# Anderson's bound from overlapping clusters, with boundary terms: the π electrons of cis-difluorodiazene

cis-difluorodiazene (F₂N₂, SMILES F/N=N\F, with its heavy atoms numbered from the left). Bond lengths in Å: N2–N3 1.16. We keep 6 electrons in 4 atom-centred combinations of RHF/cc-pVDZ orbitals, and freeze the other 26. They are 1 = p(F1), 2 = p(N2), 3 = p(N3), 4 = p(F4). Only the Coulomb integrals (pp|qq) are kept, and the mean field of the others is included in h. Off-diagonal elements of h that are smaller than 40 millihartree are dropped.

H = Σ h_pq E_pq + ½ Σ (pq|rs) (E_pq E_rs − δ_qr E_ps), where E_pq = a†_p↑ a_q↑ + a†_p↓ a_q↓. It is defined by these rounded integrals, in units of 10 millihartree, with h_pq = h_qp and (pq|rs) = (qp|rs) = (rs|pq). Any others are zero.
h11 = −257, h22 = −221, h33 = −221, h44 = −257, h12 = −10, h23 = −19, h34 = −10
(11|11) = 92, (11|22) = 35, (11|33) = 23, (11|44) = 19, (22|22) = 76, (22|33) = 40, (22|44) = 23, (33|33) = 76, (33|44) = 35, (44|44) = 92

Proved bounds are rounded outwards, and the gaps between them come from the printed numbers. Means, estimates and other approximate numbers below are rounded one at a time, so a list of them can miss its exact total in the last digit, and one that shows as zero may just be small. The bounds and gains that are used to compare choices come from unrounded coefficients, so a proof with rounded ones can differ from them. Choices that are combined are tuned again together, so their gains do not simply add.

The aim is to bound the lowest energy E of 6 electrons from below. If H is a sum of terms H_c on small clusters, and each has the lowest level e_c, then every H_c − e_c is a sum of squares, and E ≥ Σ e_c. Let z1 = E_11 − 1 be the excess of electrons in orbital 1, S1 its spin, T12 = E_12 + E_21 a hop and P12 = (E_12² + E_21²)/2 a pair hop, and so on.

## A trial state

For an upper bound use a Gutzwiller state ψ. Start from the determinant with these molecular orbitals, given as unnormalized combinations of orbitals 1 to 4:
two electrons in each of (25, 2, −2, 0), (0, −2, 2, 25) and (0, 1, 1, 0)
Expand it in occupations of the original orbitals, and multiply each term by g_p for every doubly occupied p, with g = (0.75, 0.65, 0.65, 0.75).
Summing exactly over its determinants gives ⟨z⟩ ≈ (0.97, 0.03, 0.03, 0.97) and E ≤ −965.32.

## Making H short-ranged

Choose a few clusters so that every hop and exchange integral lies in one, preferring those whose couplings are strong and share an orbital: A = {1, 2, 3} and B = {2, 3, 4}. We allow at most four clusters of three orbitals, and stop sooner if an extra one would add little in that respect.
In terms of the z, H has the constant −781, the linear terms −134 z1 − 85 z2 − 85 z3 − 134 z4, and the repulsion ½ Σ J_pq z_p z_q, with J_pq = (pp|qq). The repulsion reaches beyond the clusters, so split it into a part that fits inside them and a long-ranged part W(z) that is a sum of squares when the charges add up to zero. The more is kept inside, the less is lost with W. Tuned numerically for clusters that share each term equally, and rounded, the part inside is
16.8 z1² + 16.6 z2² + 16.6 z3² + 16.8 z4² − 10.1 z1 z2 − 11.9 z1 z3 − 11.9 z2 z4 − 10.1 z3 z4
Exact elimination shows that the rest, W, is nonnegative for charges that add up to zero. So W(z − m) ≥ 0 for m = (1, 0, 0, 1), which is near ⟨z⟩ and has the same sum as z. Dropping that square leaves W(z) − W(z − m), which has at most a constant and terms that are linear in z. Since Σ z = 2, we can also take a tuned chemical potential μ = −2 from every linear term and put it in the constant, which matters because the number of electrons in a cluster is not fixed. Then
H ≥ −862.4 − 54.6 z1 − 3 z2 − 3 z3 − 54.6 z4 + 16.8 z1² + 16.6 z2² + 16.6 z3² + 16.8 z4² − 10.1 z1 z2 − 11.9 z1 z3 − 11.9 z2 z4 − 10.1 z3 z4 − 10 T12 − 19 T23 − 10 T34

## Equal shares

Divide each term about equally among the clusters that contain it:
HA = −54.6 z1 − 1.5 z2 − 1.5 z3 + 16.8 z1² + 8.3 z2² + 8.3 z3² − 10.1 z1 z2 − 10 T12 − 11.9 z1 z3 − 9.5 T23
HB = −1.5 z2 − 1.5 z3 − 54.6 z4 + 8.3 z2² + 8.3 z3² + 16.8 z4² − 9.5 T23 − 11.9 z2 z4 − 10.1 z3 z4 − 10 T34

| cluster | lowest level, rounded down, with its three best numbers of electrons |
| --- | --- |
| A | −52.41 with 4 (singlet); −52.41 with 5 (doublet); −46.2 with 6 (singlet) |
| B | −52.41 with 4 (singlet); −52.41 with 5 (doublet); −46.2 with 6 (singlet) |

So E ≥ −862.4 − 52.41 − 52.41 = −967.22.

## Where the clusters disagree

The bound can be low because we dropped a square, or because the separate ground states of the clusters fail to fit together into one state of all the electrons. To fit, they must at least agree about the orbitals that they share. We compare seven types of operator on those orbitals: charges, squared charges, products of charges, hops, spin couplings, pair hops and hops times charges, by which we mean (z_p + z_q) T_pq. Here are the means in those ground states, for up to three operators of each type, on which they differ most.

| operator | in each cluster | in ψ |
| --- | --- | --- |
| z2 | −0.05 in A, 0.10 in B | 0.03 |
| z3 | 0.10 in A, −0.05 in B | 0.03 |

Adding x times an operator to one cluster and taking it from another leaves the sum unchanged. To first order it raises the bound by x times the difference of the means, so it should be added where its mean is larger. But that holds only until another level of a cluster becomes its lowest, which can be almost at once, as tuning μ tends to leave two levels nearly tied. So the means are only a guide. Even operators that aren't in H can be moved.

Here is the bound when some types of operator may be moved in the best way, with μ and the split of the repulsion tuned again each time (computed, not proved). With exactly equal shares it is about −967.16, and all the types together would give about −965.53. To find which of them matter, add them one at a time, best first. Stop at four, or once all the rest would gain less than 1 millihartree or 8% of the remaining gap to the upper bound. Besides rounding, two things can make a proof fall short of these bounds: its tuning favours small coefficients, and leaves W a safety margin.

Alone: charges, −965.59; squared charges, −967.16; products of charges, −967.16; hops, −967.16; spin couplings, −967.16; pair hops, −967.16; hops times charges, −967.16. Take the charges.

## A second bound

Tuned again for that choice, and rounded, the part inside is
36.5 z1² + 12.5 z2² + 12.5 z3² + 36.5 z4² − 12 z1 z3 − 11 z2 z3 − 12 z2 z4
Exact elimination shows that the new W is also nonnegative for charges that add up to zero. With the same m, and μ = −7.4,
H ≥ −833.8 − 88.6 z1 − 7.6 z2 − 7.6 z3 − 88.6 z4 + 36.5 z1² + 12.5 z2² + 12.5 z3² + 36.5 z4² − 12 z1 z3 − 11 z2 z3 − 12 z2 z4 − 10 T12 − 19 T23 − 10 T34

Letting the charges move, and rounding, gives
HA = −88.6 z1 − 10.5 z2 + 2.9 z3 + 36.5 z1² + 6.3 z2² + 6.3 z3² − 10 T12 − 12 z1 z3 − 5.5 z2 z3 − 9.5 T23
HB = 2.9 z2 − 10.5 z3 − 88.6 z4 + 6.2 z2² + 6.2 z3² + 36.5 z4² − 5.5 z2 z3 − 9.5 T23 − 12 z2 z4 − 10 T34

| cluster | lowest level, rounded down, with its three best numbers of electrons |
| --- | --- |
| A | −65.87 with 4 (singlet); −65.87 with 5 (doublet); −64.6 with 6 (singlet) |
| B | −65.93 with 4 (singlet); −65.97 with 5 (doublet); −64.8 with 6 (singlet) |

So E ≥ −833.8 − 65.87 − 65.97 = −965.64.

The lower bound is at most 0.32 below the upper bound. Evaluating each nonnegative part in ψ shows where that slack lies.

| part | slack |
| --- | --- |
| the dropped square W(z − m) | 0.00 |
| cluster A, above its lowest level | 0.14 |
| cluster B, above its lowest level | 0.17 |
| rounding of the total and of the rows above | 0.01 |

## Result

So −965.64 ≤ E ≤ −965.32 is proved for this Hamiltonian. The window is 0.32 wide (about 3.2 millihartree). Diagonalizing in floating point gives E ≈ −965.53, which isn't part of the proof.

# The same method for the π electrons of cis-difluorodiazene with its N2–N3 bond stretched to 1.55 Å

cis-difluorodiazene (F₂N₂, SMILES F/N=N\F, with its heavy atoms numbered from the left), with its N2–N3 bond stretched from 1.16 to 1.55 Å. We keep 6 electrons in 4 atom-centred combinations of RHF/cc-pVDZ orbitals, and freeze the other 26. They are 1 = p(F1), 2 = p(N2), 3 = p(N3), 4 = p(F4). Only the Coulomb integrals (pp|qq) are kept, and the mean field of the others is included in h. Off-diagonal elements of h that are smaller than 40 millihartree are dropped.

H = Σ h_pq E_pq + ½ Σ (pq|rs) (E_pq E_rs − δ_qr E_ps), where E_pq = a†_p↑ a_q↑ + a†_p↓ a_q↓. It is defined by these rounded integrals, in units of 10 millihartree, with h_pq = h_qp and (pq|rs) = (qp|rs) = (rs|pq). Any others are zero.
h11 = −249, h22 = −205, h33 = −205, h44 = −249, h12 = −10, h23 = −9, h34 = −10
(11|11) = 92, (11|22) = 34, (11|33) = 20, (11|44) = 17, (22|22) = 72, (22|33) = 32, (22|44) = 20, (33|33) = 72, (33|44) = 34, (44|44) = 92

The aim is to bound the lowest energy E of 6 electrons from below.

## A trial state

For an upper bound use a Gutzwiller state ψ. Start from the determinant with these molecular orbitals, given as unnormalized combinations of orbitals 1 to 4:
two electrons in each of (20, 3, −3, 0), (0, −3, 3, 20) and (0, 1, 1, 0)
Expand it in occupations of the original orbitals, and multiply each term by g_p for every doubly occupied p, with g = (0.8, 0.4, 0.4, 0.8).
Summing exactly over its determinants gives ⟨z⟩ ≈ (0.96, 0.04, 0.04, 0.96) and E ≤ −916.34.

## Making H short-ranged

Choose a few clusters so that every hop and exchange integral lies in one, preferring those whose couplings are strong and share an orbital: A = {1, 2, 3} and B = {2, 3, 4}. We allow at most four clusters of three orbitals, and stop sooner if an extra one would add little in that respect.
In terms of the z, H has the constant −751, the linear terms −132 z1 − 83 z2 − 83 z3 − 132 z4, and the repulsion ½ Σ J_pq z_p z_q, with J_pq = (pp|qq). The repulsion reaches beyond the clusters, so split it into a part that fits inside them and a long-ranged part W(z) that is a sum of squares when the charges add up to zero. Tuned numerically for clusters that share each term equally, and rounded, the part inside is
21.6 z1² + 17.5 z2² + 17.5 z3² + 21.7 z4² − 5.8 z1 z2 − 7.5 z1 z3 − 7.5 z2 z4 − 5.8 z3 z4
Exact elimination shows that the rest, W, is nonnegative for charges that add up to zero. So W(z − m) ≥ 0 for m = (1, 0, 0, 1), which is near ⟨z⟩ and has the same sum as z. Dropping that square leaves W(z) − W(z − m), which has at most a constant and terms that are linear in z. Since Σ z = 2, we can also take a tuned chemical potential μ = −10.5 from every linear term and put it in the constant, which matters because the number of electrons in a cluster is not fixed. Then
H ≥ −837.7 − 55.7 z1 − 5.2 z2 − 5.2 z3 − 55.9 z4 + 21.6 z1² + 17.5 z2² + 17.5 z3² + 21.7 z4² − 5.8 z1 z2 − 7.5 z1 z3 − 7.5 z2 z4 − 5.8 z3 z4 − 10 T12 − 9 T23 − 10 T34

## Equal shares

Divide each term about equally among the clusters that contain it:
HA = −55.7 z1 − 2.6 z2 − 2.6 z3 + 21.6 z1² + 8.8 z2² + 8.8 z3² − 5.8 z1 z2 − 10 T12 − 7.5 z1 z3 − 4.5 T23
HB = −2.6 z2 − 2.6 z3 − 55.9 z4 + 8.7 z2² + 8.7 z3² + 21.7 z4² − 4.5 T23 − 7.5 z2 z4 − 5.8 z3 z4 − 10 T34

| cluster | lowest level, rounded down, with its three best numbers of electrons |
| --- | --- |
| A | −40.37 with 4 (singlet); −40.35 with 5 (doublet); −35 with 6 (singlet) |
| B | −40.5 with 4 (singlet); −40.55 with 5 (doublet); −35.3 with 6 (singlet) |

So E ≥ −837.7 − 40.37 − 40.55 = −918.62.

## Where the clusters disagree

The bound can be low because we dropped a square, or because the separate ground states of the clusters fail to fit together into one state of all the electrons. Here are the means in those ground states, for up to three operators of each type, on which they differ most.

| operator | in each cluster | in ψ |
| --- | --- | --- |
| z2 | −0.02 in A, 0.69 in B | 0.04 |
| z3 | 0.08 in A, 0.33 in B | 0.04 |
| z2² | 0.20 in A, 0.69 in B | 0.16 |
| z3² | 0.18 in A, 0.33 in B | 0.16 |
| z2 z3 | −0.16 in A, 0.02 in B | −0.13 |
| T23 | 1.44 in A, 0.91 in B | 1.35 |
| S2·S3 | −0.59 in A, 0.00 in B | −0.60 |
| P23 | 0.15 in A, 0.00 in B | 0.13 |
| (z2 + z3) T23 | 0.05 in A, 0.91 in B | 0.07 |

Here is the bound when some types of operator may be moved in the best way, with μ and the split of the repulsion tuned again each time (computed, not proved). With exactly equal shares it is about −918.52, and all the types together would give about −917.16.

Alone: charges, −917.26; squared charges, −918.52; products of charges, −918.52; hops, −918.52; spin couplings, −918.52; pair hops, −918.52; hops times charges, −918.52. Take the charges.

Adding next: squared charges, −917.16; products of charges, −917.26; hops, −917.26; spin couplings, −917.26; pair hops, −917.26; hops times charges, −917.26. Take the squared charges.

## A second bound

Tuned again for that choice, and rounded, the part inside is
37.5 z1² + 11.6 z2² + 11.6 z3² + 37.5 z4² + 1.1 z1 z2 − 12.9 z1 z3 − 16.8 z2 z3 − 12.9 z2 z4 + 1.1 z3 z4
Exact elimination shows that the new W is also nonnegative for charges that add up to zero. With the same m, and μ = −20.2,
H ≥ −825.4 − 77.8 z1 + 3 z2 + 3 z3 − 77.8 z4 + 37.5 z1² + 11.6 z2² + 11.6 z3² + 37.5 z4² + 1.1 z1 z2 − 12.9 z1 z3 − 16.8 z2 z3 − 12.9 z2 z4 + 1.1 z3 z4 − 10 T12 − 9 T23 − 10 T34

Letting the charges and squared charges move, and rounding, gives
HA = −77.8 z1 − 5.6 z2 + 8.6 z3 + 37.5 z1² + 8.9 z2² + 2.7 z3² + 1.1 z1 z2 − 10 T12 − 12.9 z1 z3 − 8.4 z2 z3 − 4.5 T23
HB = 8.6 z2 − 5.6 z3 − 77.8 z4 + 2.7 z2² + 8.9 z3² + 37.5 z4² − 8.4 z2 z3 − 4.5 T23 − 12.9 z2 z4 + 1.1 z3 z4 − 10 T34

| cluster | lowest level, rounded down, with its three best numbers of electrons |
| --- | --- |
| A | −45.91 with 4 (singlet); −45.86 with 5 (doublet); −45.9 with 6 (singlet) |
| B | −45.91 with 4 (singlet); −45.86 with 5 (doublet); −45.9 with 6 (singlet) |

So E ≥ −825.4 − 45.91 − 45.91 = −917.22.

The lower bound is at most 0.88 below the upper bound.

| part | slack |
| --- | --- |
| the dropped square W(z − m) | 0.00 |
| cluster A, above its lowest level | 0.44 |
| cluster B, above its lowest level | 0.44 |

## Result

So −917.22 ≤ E ≤ −916.34 is proved for this Hamiltonian. The window is 0.88 wide (about 8.8 millihartree). Diagonalizing in floating point gives E ≈ −917.16, which isn't part of the proof.

# The same method for 5 electrons in 5 orbitals of NC···H···NH₂ with H1 1.10 Å from C and 1.71 Å from N4

The reacting complex NC···H···NH₂, with H1 1.10 Å from C and 1.71 Å from N4, in a straight line. Its heavy atoms lie in the xy plane. Bond lengths in Å: C–N3 1.14. We keep 5 electrons in 5 atom-centred combinations of ROHF/cc-pVDZ orbitals of the doublet, and freeze the other 18. They are 1 = s(H1), 2 = sp(C→H1), 3 = pz(C), 4 = pz(N3), 5 = p(N4). Only the Coulomb integrals (pp|qq) and the larger exchange integrals (pq|pq) are kept, and the mean field of the others is included in h.

H = Σ h_pq E_pq + ½ Σ (pq|rs) (E_pq E_rs − δ_qr E_ps), where E_pq = a†_p↑ a_q↑ + a†_p↓ a_q↓. It is defined by these rounded integrals, in units of 5 millihartree, with h_pq = h_qp and (pq|rs) = (qp|rs) = (rs|pq). Any others are zero.
h11 = −350, h22 = −449, h33 = −390, h44 = −316, h55 = −275, h12 = −90, h15 = 25, h25 = −8, h34 = −40
(11|11) = 169, (11|22) = 104, (11|33) = 77, (11|44) = 45, (11|55) = 65, (22|22) = 166, (22|33) = 124, (22|44) = 66, (22|55) = 44, (33|33) = 125, (33|44) = 77, (33|55) = 37, (44|44) = 150, (44|55) = 26, (55|55) = 138
(23|23) = 16

The aim is to bound the lowest energy E of 5 electrons from below.

## A trial state

For an upper bound use a Gutzwiller state ψ. Start from the determinant with these molecular orbitals, given as unnormalized combinations of orbitals 1 to 5:
two electrons in each of (14, 20, 0, 0, −3) and (0, 0, 9, 10, 0)
one up electron in (−1, 4, 0, 0, 20)
Expand it in occupations of the original orbitals, and multiply each term by g_p for every doubly occupied p, with g = (0.95, 0.75, 0.7, 0.7, 0.55).
Summing exactly over its determinants gives ⟨z⟩ ≈ (−0.20, 0.22, −0.07, 0.07, −0.01) and E ≤ −1340.54.

## Making H short-ranged

Choose a few clusters so that every hop and exchange integral lies in one, preferring those whose couplings are strong and share an orbital: A = {1, 2, 3}, B = {1, 2, 5} and C = {2, 3, 4}. We allow at most four clusters of three orbitals, and stop sooner if an extra one would add little in that respect.
In terms of the z, H has the constant −1123, the linear terms 25.5 z1 − 36 z2 − 20.5 z3 − 27 z4 − 34 z5, and the repulsion ½ Σ J_pq z_p z_q, with J_pq = (pp|qq) − ½ (pq|pq) for p ≠ q and J_pp = (pp|pp). An exchange integral also contributes (pq|pq)(P_pq − 2 S_p·S_q). The repulsion reaches beyond the clusters, so split it into a part that fits inside them and a long-ranged part W(z) that is a sum of squares when the charges add up to zero. Tuned numerically for clusters that share each term equally, and rounded, the part inside is
40.5 z1² + 19.6 z2² + 29.1 z4² + 47.2 z5² − 3.3 z1 z2 + 21.2 z1 z3 − 0.7 z1 z5 + 42.1 z2 z3 + 2.9 z2 z4 − 40.9 z2 z5 − 31.2 z3 z4
Exact elimination shows that the rest, W, is nonnegative for charges that add up to zero. So W(z − m) ≥ 0 for m = (−0.2, 0.2, −0.1, 0.1, 0), which is near ⟨z⟩ and has the same sum as z. Dropping that square leaves W(z) − W(z − m), which has at most a constant and terms that are linear in z. Since Σ z = 0, we can also take a tuned chemical potential μ = −18.3 from every linear term and put it in the constant, which matters because the number of electrons in a cluster is not fixed. Then
H ≥ −1123.006 + 46.58 z1 − 14.88 z2 − 0.26 z3 − 6.72 z4 − 12.96 z5 + 40.5 z1² + 19.6 z2² + 29.1 z4² + 47.2 z5² − 3.3 z1 z2 + 21.2 z1 z3 − 0.7 z1 z5 + 42.1 z2 z3 + 2.9 z2 z4 − 40.9 z2 z5 − 31.2 z3 z4 − 90 T12 + 25 T15 − 32 S2·S3 + 16 P23 − 8 T25 − 40 T34

## Equal shares

Divide each term about equally among the clusters that contain it:
HA = 23.3 z1 − 5 z2 − 0.1 z3 + 20.3 z1² + 6.5 z2² − 1.6 z1 z2 − 45 T12 + 21.2 z1 z3 + 21.1 z2 z3 − 16 S2·S3 + 8 P23
HB = 23.28 z1 − 5 z2 − 12.96 z5 + 20.2 z1² + 6.5 z2² + 47.2 z5² − 1.7 z1 z2 − 45 T12 − 0.7 z1 z5 + 25 T15 − 40.9 z2 z5 − 8 T25
HC = −4.88 z2 − 0.16 z3 − 6.72 z4 + 6.6 z2² + 29.1 z4² + 21 z2 z3 − 16 S2·S3 + 8 P23 + 2.9 z2 z4 − 31.2 z3 z4 − 40 T34

| cluster | lowest level, rounded down, with its three best numbers of electrons |
| --- | --- |
| A | −80.47 with 2 (singlet); −80.4 with 3 (doublet); −80.32 with 4 (singlet) |
| B | −55.41 with 2 (singlet); −85.66 with 3 (doublet); −85.65 with 4 (singlet) |
| C | −44.71 with 2 (singlet); −55.98 with 3 (doublet); −55.8 with 4 (singlet) |

So E ≥ −1123.006 − 80.47 − 85.66 − 55.98 = −1345.116.

## Where the clusters disagree

The bound can be low because we dropped a square, or because the separate ground states of the clusters fail to fit together into one state of all the electrons. Here are the means in those ground states, for up to three operators of each type, on which they differ most.

| operator | in each cluster | in ψ |
| --- | --- | --- |
| z1 | −0.24 in A, −0.20 in B | −0.20 |
| z2 | 0.22 in A, 0.21 in B, 0.00 in C | 0.22 |
| z3 | −0.98 in A, −0.04 in C | −0.07 |
| z2² | 0.47 in A, 0.45 in B, 0.00 in C | 0.45 |
| z3² | 1.00 in A, 0.32 in C | 0.33 |
| T12 | 1.91 in A, 1.88 in B | 1.90 |
| z2 z3 | −0.24 in A, 0.00 in C | −0.02 |
| S2·S3 | 0.00 in A, 0.06 in C | 0.00 |
| P23 | −0.12 in A, 0.00 in C | 0.00 |

Here is the bound when some types of operator may be moved in the best way, with μ and the split of the repulsion tuned again each time (computed, not proved). With exactly equal shares it is about −1344.93, and all the types together would give about −1342.10.

Alone: charges, −1343.23; squared charges, −1344.70; products of charges, −1344.86; hops, −1344.80; spin couplings, −1344.89; pair hops, −1344.89; hops times charges, −1344.75. Take the charges.

Adding next: squared charges, −1342.75; products of charges, −1342.93; hops, −1343.05; spin couplings, −1343.16; pair hops, −1343.17; hops times charges, −1343.14. Take the squared charges.

Adding next: products of charges, −1342.67; hops, −1342.47; spin couplings, −1342.33; pair hops, −1342.24; hops times charges, −1342.67. Take the pair hops.

## A second bound

Tuned again for that choice, and rounded, the part inside is
26.9 z1² + 13.5 z2² + 32.3 z3² + 55.8 z4² + 32.6 z5² − 23 z1 z2 + 21 z1 z3 − 28.9 z1 z5 + 48.1 z2 z3 + 9.1 z2 z4 − 61.8 z2 z5 + 27.7 z3 z4
Exact elimination shows that the new W is also nonnegative for charges that add up to zero. With the same m, and μ = −26.1,
H ≥ −1123.005 + 52.86 z1 − 8.6 z2 + 6.87 z3 + 0.39 z4 − 6.62 z5 + 26.9 z1² + 13.5 z2² + 32.3 z3² + 55.8 z4² + 32.6 z5² − 23 z1 z2 + 21 z1 z3 − 28.9 z1 z5 + 48.1 z2 z3 + 9.1 z2 z4 − 61.8 z2 z5 + 27.7 z3 z4 − 90 T12 + 25 T15 − 32 S2·S3 + 16 P23 − 8 T25 − 40 T34

Letting the charges, squared charges and pair hops move, and rounding, gives
HA = 3.5 z1 − 6.3 z2 − 0.7 z3 − 20.7 z1² + 0.8 z2² − 0.2 z3² − 11.5 z1 z2 − 45 T12 + 35.1 P12 + 21 z1 z3 + 24.1 z2 z3 − 16 S2·S3 + 0.1 P23
HB = 49.36 z1 − 2.9 z2 − 6.62 z5 + 47.6 z1² + 12.2 z2² + 32.6 z5² − 11.5 z1 z2 − 45 T12 − 35.1 P12 − 28.9 z1 z5 + 25 T15 − 61.8 z2 z5 − 8 T25
HC = 0.6 z2 + 7.57 z3 + 0.39 z4 + 0.5 z2² + 32.5 z3² + 55.8 z4² + 24 z2 z3 − 16 S2·S3 + 15.9 P23 + 9.1 z2 z4 + 27.7 z3 z4 − 40 T34

| cluster | lowest level, rounded down, with its three best numbers of electrons |
| --- | --- |
| A | −79.13 with 2 (singlet); −79.17 with 3 (doublet); −79.1 with 4 (singlet) |
| B | −55.22 with 2 (singlet); −84.4 with 3 (doublet); −82.7 with 4 (singlet) |
| C | −55.87 with 2 (singlet); −55.9 with 3 (doublet); −55.92 with 4 (singlet) |

So E ≥ −1123.005 − 79.17 − 84.4 − 55.92 = −1342.495.

The lower bound is at most 1.96 below the upper bound.

| part | slack |
| --- | --- |
| the dropped square W(z − m) | 0.07 |
| cluster A, above its lowest level | 0.93 |
| cluster B, above its lowest level | 0.20 |
| cluster C, above its lowest level | 0.74 |
| rounding of the total and of the rows above | 0.02 |

## Result

So, rounding outwards, −1342.50 ≤ E ≤ −1340.54 is proved for this Hamiltonian. The window is 1.96 wide (about 9.8 millihartree). Diagonalizing in floating point gives E ≈ −1341.21, which isn't part of the proof.

# The same method for three Ga–H σ bonds of gallane with its Ga–H2, Ga–H3 and Ga–H4 bonds stretched to 1.80 Å

Gallane (GaH₃, SMILES [GaH3]), with its Ga–H2, Ga–H3 and Ga–H4 bonds stretched from 1.57 to 1.80 Å. We keep 6 electrons in 6 atom-centred combinations of RHF/def2-SVP orbitals, and freeze the other 28. They are 1 = sp(Ga→H2), 2 = s(H2), 3 = sp(Ga→H3), 4 = s(H3), 5 = sp(Ga→H4), 6 = s(H4). Only the Coulomb integrals (pp|qq) and the larger exchange integrals (pq|pq) are kept, and the mean field of the others is included in h. Off-diagonal elements of h that are smaller than 40 millihartree are dropped.

H = Σ h_pq E_pq + ½ Σ (pq|rs) (E_pq E_rs − δ_qr E_ps), where E_pq = a†_p↑ a_q↑ + a†_p↓ a_q↓. It is defined by these rounded integrals, in units of 5 millihartree, with h_pq = h_qp and (pq|rs) = (qp|rs) = (rs|pq). Any others are zero.
h11 = −328, h22 = −325, h33 = −328, h44 = −325, h55 = −328, h66 = −325, h12 = −41, h13 = −17, h15 = −17, h34 = −41, h35 = −17, h56 = −41
(11|11) = 81, (11|22) = 69, (11|33) = 63, (11|44) = 46, (11|55) = 63, (11|66) = 46, (22|22) = 148, (22|33) = 46, (22|44) = 34, (22|55) = 46, (22|66) = 34, (33|33) = 81, (33|44) = 69, (33|55) = 63, (33|66) = 46, (44|44) = 148, (44|55) = 46, (44|66) = 34, (55|55) = 81, (55|66) = 69, (66|66) = 148
(13|13) = 7, (15|15) = 7, (35|35) = 7

The aim is to bound the lowest energy E of 6 electrons from below.

## A trial state

For an upper bound use a Gutzwiller state ψ. Start from the determinant with these molecular orbitals, given as unnormalized combinations of orbitals 1 to 6:
two electrons in each of (7, 10, 1, 0, 1, 0), (1, 0, 7, 10, 1, 0) and (1, 0, 1, 0, 7, 10)
Expand it in occupations of the original orbitals, and multiply each term by g_p for every doubly occupied p, with g = (1, 0.6, 1, 0.6, 1, 0.6).
Summing exactly over its determinants gives ⟨z⟩ ≈ (−0.09, 0.09, −0.09, 0.09, −0.09, 0.09) and E ≤ −1392.24.

## Making H short-ranged

Choose a few clusters so that every hop and exchange integral lies in one, preferring those whose couplings are strong and share an orbital: A = {1, 2, 3}, B = {1, 3, 4}, C = {1, 3, 5} and D = {1, 5, 6}. We allow at most four clusters of three orbitals, and stop sooner if an extra one would add little in that respect.
In terms of the z, H has the constant −1195.5, the linear terms −7.5 z1 − 22 z2 − 7.5 z3 − 22 z4 − 7.5 z5 − 22 z6, and the repulsion ½ Σ J_pq z_p z_q, with J_pq = (pp|qq) − ½ (pq|pq) for p ≠ q and J_pp = (pp|pp). An exchange integral also contributes (pq|pq)(P_pq − 2 S_p·S_q). The repulsion reaches beyond the clusters, so split it into a part that fits inside them and a long-ranged part W(z) that is a sum of squares when the charges add up to zero. Tuned numerically for clusters that share each term equally, and rounded, the part inside is
1.2 z1² + 47.7 z2² + 45.5 z4² + 16.6 z5² + 62.1 z6² + 3.5 z1 z2 − 0.5 z1 z3 − 2 z1 z4 + 0.1 z1 z5 − 1.4 z1 z6 + 0.1 z3 z4 + 1.5 z3 z5 + 33.2 z5 z6
Exact elimination shows that the rest, W, is nonnegative for charges that add up to zero. So W(z − m) ≥ 0 for m = (−0.1, 0.1, −0.1, 0.1, −0.1, 0.1), which is near ⟨z⟩ and has the same sum as z. Dropping that square leaves W(z) − W(z − m), which has at most a constant and terms that are linear in z. Since Σ z = 0, we can also take a tuned chemical potential μ = −11.7 from every linear term and put it in the constant, which matters because the number of electrons in a cluster is not fixed. Then
H ≥ −1195.502 + 0.49 z1 − 13.99 z2 + 0.39 z3 − 14.09 z4 + 0.46 z5 − 14.04 z6 + 1.2 z1² + 47.7 z2² + 45.5 z4² + 16.6 z5² + 62.1 z6² + 3.5 z1 z2 − 0.5 z1 z3 − 2 z1 z4 + 0.1 z1 z5 − 1.4 z1 z6 + 0.1 z3 z4 + 1.5 z3 z5 + 33.2 z5 z6 − 41 T12 − 17 T13 − 14 S1·S3 + 7 P13 − 17 T15 − 14 S1·S5 + 7 P15 − 41 T34 − 17 T35 − 14 S3·S5 + 7 P35 − 41 T56

## Equal shares

Divide each term about equally among the clusters that contain it:
HA = 0.1 z1 − 13.99 z2 + 0.1 z3 + 0.3 z1² + 47.7 z2² + 3.5 z1 z2 − 41 T12 − 0.2 z1 z3 − 5.7 T13 − 4.7 S1·S3 + 2.3 P13
HB = 0.1 z1 + 0.1 z3 − 14.09 z4 + 0.3 z1² + 45.5 z4² − 0.2 z1 z3 − 5.7 T13 − 4.7 S1·S3 + 2.3 P13 − 2 z1 z4 + 0.1 z3 z4 − 41 T34
HC = 0.1 z1 + 0.19 z3 + 0.2 z5 + 0.3 z1² + 8.3 z5² − 0.1 z1 z3 − 5.6 T13 − 4.6 S1·S3 + 2.4 P13 + 0.1 z1 z5 − 8.5 T15 − 7 S1·S5 + 3.5 P15 + 1.5 z3 z5 − 17 T35 − 14 S3·S5 + 7 P35
HD = 0.19 z1 + 0.26 z5 − 14.04 z6 + 0.3 z1² + 8.3 z5² + 62.1 z6² − 8.5 T15 − 7 S1·S5 + 3.5 P15 − 1.4 z1 z6 + 33.2 z5 z6 − 41 T56

| cluster | lowest level, rounded down, with its three best numbers of electrons |
| --- | --- |
| A | −64.17 with 2 (singlet); −64.18 with 3 (doublet); −64.21 with 4 (singlet) |
| B | −63.39 with 2 (singlet); −63.86 with 3 (doublet); −63.83 with 4 (singlet) |
| C | −31.65 with 2 (singlet); −28.66 with 3 (doublet); −22.53 with 4 (singlet) |
| D | −67.13 with 2 (singlet); −67.53 with 3 (doublet); −67.46 with 4 (singlet) |

So E ≥ −1195.502 − 64.21 − 63.86 − 31.65 − 67.53 = −1422.752.

## Where the clusters disagree

The bound can be low because we dropped a square, or because the separate ground states of the clusters fail to fit together into one state of all the electrons. Here are the means in those ground states, for up to three operators of each type, on which they differ most.

| operator | in each cluster | in ψ |
| --- | --- | --- |
| z1 | −0.08 in A, −0.01 in B, −0.61 in C, −0.01 in D | −0.09 |
| z3 | 0.98 in A, −0.09 in B, −0.28 in C | −0.09 |
| z1² | 0.39 in A, 0.02 in B, 0.65 in C, 0.02 in D | 0.39 |
| z3² | 0.98 in A, 0.38 in B, 0.53 in C | 0.39 |
| z5² | 0.47 in C, 0.41 in D | 0.39 |
| z1 z3 | −0.10 in A, −0.01 in B, 0.04 in C | 0.00 |
| T13 | 0.32 in A, 0.26 in B, 1.05 in C | 0.27 |
| S1·S3 | −0.01 in A, 0.01 in B, −0.11 in C | −0.01 |
| P13 | 0.00 in A, 0.01 in B, 0.10 in C | 0.01 |
| (z1 + z3) T13 | 0.19 in A, −0.03 in B, −0.52 in C | −0.03 |
| z1 z5 | −0.08 in C, −0.01 in D | 0.00 |
| T15 | 1.17 in C, 0.29 in D | 0.27 |
| S1·S5 | −0.15 in C, 0.00 in D | −0.01 |
| P15 | 0.13 in C, 0.01 in D | 0.01 |
| (z1 + z5) T15 | −0.44 in C, −0.04 in D | −0.03 |

Here is the bound when some types of operator may be moved in the best way, with μ and the split of the repulsion tuned again each time (computed, not proved). With exactly equal shares it is about −1422.69, and all the types together would give about −1414.84.

Alone: charges, −1419.68; squared charges, −1419.74; products of charges, −1422.56; hops, −1416.73; spin couplings, −1419.44; pair hops, −1422.02; hops times charges, −1420.24. Take the hops.

## A second bound

Tuned again for that choice, and rounded, the part inside is
2.3 z1² + 56.9 z2² + 0.7 z3² + 56.9 z4² + 11 z5² + 54.8 z6² + 14 z1 z2 − 15.3 z1 z3 − 9 z1 z4 − 7.9 z1 z5 − 7.9 z1 z6 − 6.3 z2 z3 + 16.7 z3 z4 − 7.6 z3 z5 + 25 z5 z6
Exact elimination shows that the new W is also nonnegative for charges that add up to zero. With the same m, and μ = −15.5,
H ≥ −1195.717 + 2.53 z1 − 11.61 z2 + 0.91 z3 − 11.61 z4 + 2.25 z5 − 10.25 z6 + 2.3 z1² + 56.9 z2² + 0.7 z3² + 56.9 z4² + 11 z5² + 54.8 z6² + 14 z1 z2 − 15.3 z1 z3 − 9 z1 z4 − 7.9 z1 z5 − 7.9 z1 z6 − 6.3 z2 z3 + 16.7 z3 z4 − 7.6 z3 z5 + 25 z5 z6 − 41 T12 − 17 T13 − 14 S1·S3 + 7 P13 − 17 T15 − 14 S1·S5 + 7 P15 − 41 T34 − 17 T35 − 14 S3·S5 + 7 P35 − 41 T56

Letting the hops move, and rounding, gives
HA = 0.6 z1 − 11.61 z2 + 0.3 z3 + 0.6 z1² + 56.9 z2² + 0.2 z3² + 14 z1 z2 − 41 T12 − 5.1 z1 z3 − 8.6 T13 − 4.7 S1·S3 + 2.3 P13 − 6.3 z2 z3
HB = 0.6 z1 + 0.3 z3 − 11.61 z4 + 0.6 z1² + 0.2 z3² + 56.9 z4² − 5.1 z1 z3 − 8.9 T13 − 4.7 S1·S3 + 2.3 P13 − 9 z1 z4 + 16.7 z3 z4 − 41 T34
HC = 0.6 z1 + 0.31 z3 + 1.1 z5 + 0.6 z1² + 0.3 z3² + 5.5 z5² − 5.1 z1 z3 + 0.5 T13 − 4.6 S1·S3 + 2.4 P13 − 4 z1 z5 − 3.5 T15 − 7 S1·S5 + 3.5 P15 − 7.6 z3 z5 − 17 T35 − 14 S3·S5 + 7 P35
HD = 0.73 z1 + 1.15 z5 − 10.25 z6 + 0.5 z1² + 5.5 z5² + 54.8 z6² − 3.9 z1 z5 − 13.5 T15 − 7 S1·S5 + 3.5 P15 − 7.9 z1 z6 + 25 z5 z6 − 41 T56

| cluster | lowest level, rounded down, with its three best numbers of electrons |
| --- | --- |
| A | −65.05 with 2 (singlet); −65.04 with 3 (doublet); −65.07 with 4 (singlet) |
| B | −66.03 with 2 (singlet); −66.25 with 3 (doublet); −65.96 with 4 (singlet) |
| C | −19.91 with 1 (doublet); −20.02 with 2 (singlet); −20.04 with 3 (doublet) |
| D | −69.78 with 2 (singlet); −69.81 with 3 (doublet); −69.8 with 4 (singlet) |

So E ≥ −1195.717 − 65.07 − 66.25 − 20.04 − 69.81 = −1416.887.

The lower bound is at most 24.65 below the upper bound.

| part | slack |
| --- | --- |
| the dropped square W(z − m) | 3.58 |
| cluster A, above its lowest level | 0.97 |
| cluster B, above its lowest level | 1.10 |
| cluster C, above its lowest level | 17.35 |
| cluster D, above its lowest level | 1.65 |

## Result

So, rounding outwards, −1416.89 ≤ E ≤ −1392.24 is proved for this Hamiltonian. The window is 24.65 wide (about 123 millihartree). Diagonalizing in floating point gives E ≈ −1392.72, which isn't part of the proof.